The one-dimensional exponential model of [He–He–H]³⁺

Two electrons on a continuous line repel by w(r) = exp(−r/2), in atomic units. Fixed nuclei of charges 2, 2 and 1 at x = −1.5, 0 and 1.5 attract each with v(x) = −2 exp(−|x + 1.5|/2) − 2 exp(−|x|/2) − exp(−|x − 1.5|/2). E is the lowest singlet, and E′ the lowest triplet. Nuclear repulsion is not included.

Bounds, including those on v and orbital energies, are rounded outwards (lower ones down, upper ones up). Gaps come from the printed numbers.

Cutting the line at ±7 with Neumann conditions can only lower E, and v ≥ −0.203 outside. With one or two electrons out there, their repulsion dropped and the rest bounded as below, the energy is at least −2.856 − 0.203 = −3.059 or −2 × 0.203 = −0.406. So a lower bound for |x| < 7 holds on the whole line, up to −3.059.

At the nuclei, v(−1.5) = −2 − 2 exp(−0.75) − exp(−1.5) = −3.168, v(0) = −2 exp(−0.75) − 2 − exp(−0.75) = −3.417 and v(1.5) = −2 exp(−1.5) − 2 exp(−0.75) − 1 = −2.391. Inside the cuts, orbitals 1 to 4 have energies of at least −2.856, −2.131, −1.472, −0.928. Dropping w gives E ≥ −2 × 2.856 = −5.712.

A preliminary trial state gives E ≤ −5.07. Bazley's inequality w ≥ P[P(w + c)⁻¹P]⁻¹P − c holds for any projection P and shift c > 0. If P keeps the orbital products with energy under the cutoff −5.07 + c, all others stay at or above −5.07, and a finite matrix gives the bound. For the orbitals (1,1) alone, ⟨w⟩ ≈ 0.663 would become 1/0.7515 − 0.7 ≈ 0.631 at c = 0.7. The cutoff −4.37 keeps (1,1) and (1,2), where 1/(w + 0.7) ≈ [[0.751, −0.002], [−0.002, 0.757]]. From unrounded entries and orbital energies, H becomes [[−5.0796, 0.0038], [0.0038, −4.3647]], which gives −5.080. The best trial state's main configurations in the first eight orbitals have these uncertified weights.
orbitals | energy | in that matrix's lowest state | in the best trial state
(1,1) | −2 × 2.856 = −5.712 | 1.0000 | 0.9797
(1,3) | −2.856 − 1.472 = −4.328 | left out | 0.0101
(2,2) | −2 × 2.131 = −4.262 | left out | 0.0093
(2,4) | −2.131 − 0.928 = −3.059 | left out | 0.0002
all others | – | under 0.0005 | 0.0007

Rayleigh–Ritz with walls at ±7 gives upper bounds, and gaps are relative to w's effect, 0.638.
c | cutoff | Neumann states | lower | upper | gap | time
0.7 | −4.37 | 2 | −5.080 | −5.047 | 5.2% | 80 ms
1.5 | −3.57 | 6 | −5.0757 | −5.0720 | 0.58% | 80 ms
3 | −2.07 | 17 | −5.07454 | −5.07356 | 0.15% | 90 ms
5 | −0.07 | 49 | −5.07430 | −5.07398 | 0.050% | 0.10 s
10 | 4.93 | 135 | −5.074198 | −5.074130 | 0.011% | 0.12 s
30 | 24.93 | 461 | −5.0741726 | −5.0741654 | 0.0011% | 0.49 s
So −5.0741726 ≤ E ≤ −5.0741654. Removing one electron leaves [He–He–H]⁴⁺ in [−2.85518, −2.85517], costing 2.2189854 to 2.2190026.

The same method encloses the other state.
state | bound without w (inside the cuts) | main orbitals and weight | lower | upper | minus E
lowest triplet | −4.987 | (1,2), 99% | −4.583009 | −4.582997 | [0.4911564, 0.4911756]

Moving the three nuclei gives:
spacings | nuclear repulsion | that plus E | E′ − E
0.5, 0.5 | 6w(0.5) + 2w(1) = 5.8859 | [−0.40281, −0.40279] | [1.04334, 1.04337]
1, 1 | 6w(1) + 2w(2) = 4.3749 | [−1.31325, −1.31323] | [0.73171, 0.73174]
1.5, 1.5 | 6w(1.5) + 2w(3) = 3.28045964 | [−1.7937130, −1.7937057] | [0.4911564, 0.4911756]
2, 2 | 6w(2) + 2w(4) = 2.4779 | [−2.05166, −2.05165] | [0.32067, 0.32070]
3, 3 | 6w(3) + 2w(6) = 1.4384 | [−2.26979, −2.26977] | [0.10334, 0.10336]
The total falls at each step outwards.